Which solvable potential comes closest to the soft-core Coulomb potential?

In the continuum in three dimensions, H = −½∇² + V(r) in atomic units, with V(r) = −1/√(r² + 0.25). With n radial nodes, bound the levels (n = 0, ℓ = 3), (n = 2, ℓ = 1), (n = 3, ℓ = 0) and (n = 2, ℓ = 3) by pointwise comparison with solvable potentials. Errors, in brackets, are relative to the binding energy.

Bounds are rounded outwards (lower ones down, upper ones up). Errors and the gap come from the printed numbers.

Let U be V plus the centrifugal term. If U − W ≥ c everywhere, min–max puts each level above c plus W's level, and U − W ≤ c puts it below. Each c is proved in interval arithmetic, for rounded parameters. Only some of the forms tried are listed. On each side the last is the best, leaving aside any that barely improves on a simpler one. Errors are measured from the middle of the node count's interval.

For n = 0, ℓ = 3, U = −1/√(r² + 0.25) + 6/r², and a validated node count gives −0.0312038 < E < −0.0312037.
- The Coulomb form, W = ½[s(s − 1)/r² − b/r], has the level ½[−b²/(2n + 2s)²]. With s = 4 and b = 2: W = 6/r² − 1/r and U − W ≥ 0, tightest at r = ∞. Adding ½[−(2/8)²] ≈ −0.0312500 gives E ≥ −0.031250 (0.15%).
- From below, the search found no gain from moving s away from 4 in the Coulomb form.
- The oscillator form, W = ½[s(s − 1)/r² + b²r²], has the level ½[b(4n + 2s + 1)]. With s = 4 and b = 0.011: W = 6/r² + 0.0000605r² and U − W ≤ −0.07417, tightest at r ≈ 20. Adding ½[0.011·9] ≈ 0.04950 gives E ≤ −0.0246 (21%).
- Kratzer, with s = 4.05 and b = 2.04: W = 6.17625/r² − 1.02/r and U − W ≤ 0.0005926, tightest at r ≈ 16. Adding ½[−(2.04/8.1)²] ≈ −0.0317147 gives E ≤ −0.031122 (0.26%).
The gap is 0.41%. This is how far the two best curves lie from U:
r | 7.9 | 12 | 17 | 24 | 32
probability inside r | 2% | 15% | 47% | 84% | 98%
Coulomb, below | 0.000253 | 0.000072 | 0.000025 | 0.000009 | 0.000004
Kratzer, above | 0.000632 | 0.000078 | 0.000001 | 0.000056 | 0.000136

For n = 2, ℓ = 1, U = −1/√(r² + 0.25) + 1/r², and a validated node count gives −0.030746 < E < −0.030745.
- Coulomb, with s = 2 and b = 2: W = 1/r² − 1/r and U − W ≥ 0, tightest at r = ∞. Adding ½[−(2/8)²] ≈ −0.031250 gives E ≥ −0.03125 (1.6%).
- Oscillator, with s = 2 and b = 0.00364: W = 1/r² + 0.0000066248r² and U − W ≤ −0.03549, tightest at r ≈ 42. Adding ½[0.00364·13] ≈ 0.02366 gives E ≤ −0.0118 (62%).
- Kratzer, with s = 2.11 and b = 2.04: W = 1.17105/r² − 1.02/r and U − W ≤ 0.000613, tightest at r ≈ 16. Adding ½[−(2.04/8.22)²] ≈ −0.030795 gives E ≤ −0.03018 (1.8%).

For n = 3, ℓ = 0, U = −1/√(r² + 0.25), and a validated node count gives −0.028784 < E < −0.028783.
- Coulomb, with s = 1 and b = 2: W = −1/r and U − W ≥ 0, tightest at r = ∞. Adding ½[−(2/8)²] ≈ −0.03125 gives E ≥ −0.0313 (8.7%).
- Oscillator, with s = 1 and b = 0.0024: W = 0.00000288r² and U − W ≤ −0.02688, tightest at r ≈ 56. Adding ½[0.0024·15] ≈ 0.01800 gives E ≤ −0.0088 (69%).
- Kratzer, with s = 1.25 and b = 2.03: W = 0.15625/r² − 1.015/r and U − W ≤ 0.000376, tightest at r ≈ 20. Adding ½[−(2.03/8.5)²] ≈ −0.028518 gives E ≤ −0.02814 (2.2%).

For n = 2, ℓ = 3, U = −1/√(r² + 0.25) + 6/r², and a validated node count gives −0.0138753 < E < −0.0138752.
- Coulomb, with s = 4 and b = 2: W = 6/r² − 1/r and U − W ≥ 0, tightest at r = ∞. Adding ½[−(2/12)²] ≈ −0.0138889 gives E ≥ −0.013889 (0.099%).
- Oscillator, with s = 4 and b = 0.00159: W = 6/r² + 0.00000126405r² and U − W ≤ −0.02043, tightest at r ≈ 73. Adding ½[0.00159·17] ≈ 0.01352 gives E ≤ −0.0069 (50%).
- Kratzer, with s = 4.05 and b = 2.02: W = 6.17625/r² − 1.01/r and U − W ≤ 0.0001449, tightest at r ≈ 34. Adding ½[−(2.02/12.1)²] ≈ −0.0139348 gives E ≤ −0.013789 (0.62%).

By these comparisons, the step from (n = 0, ℓ = 3) up to (n = 2, ℓ = 1) is between −0.0002 and 0.0011, which leaves their order open.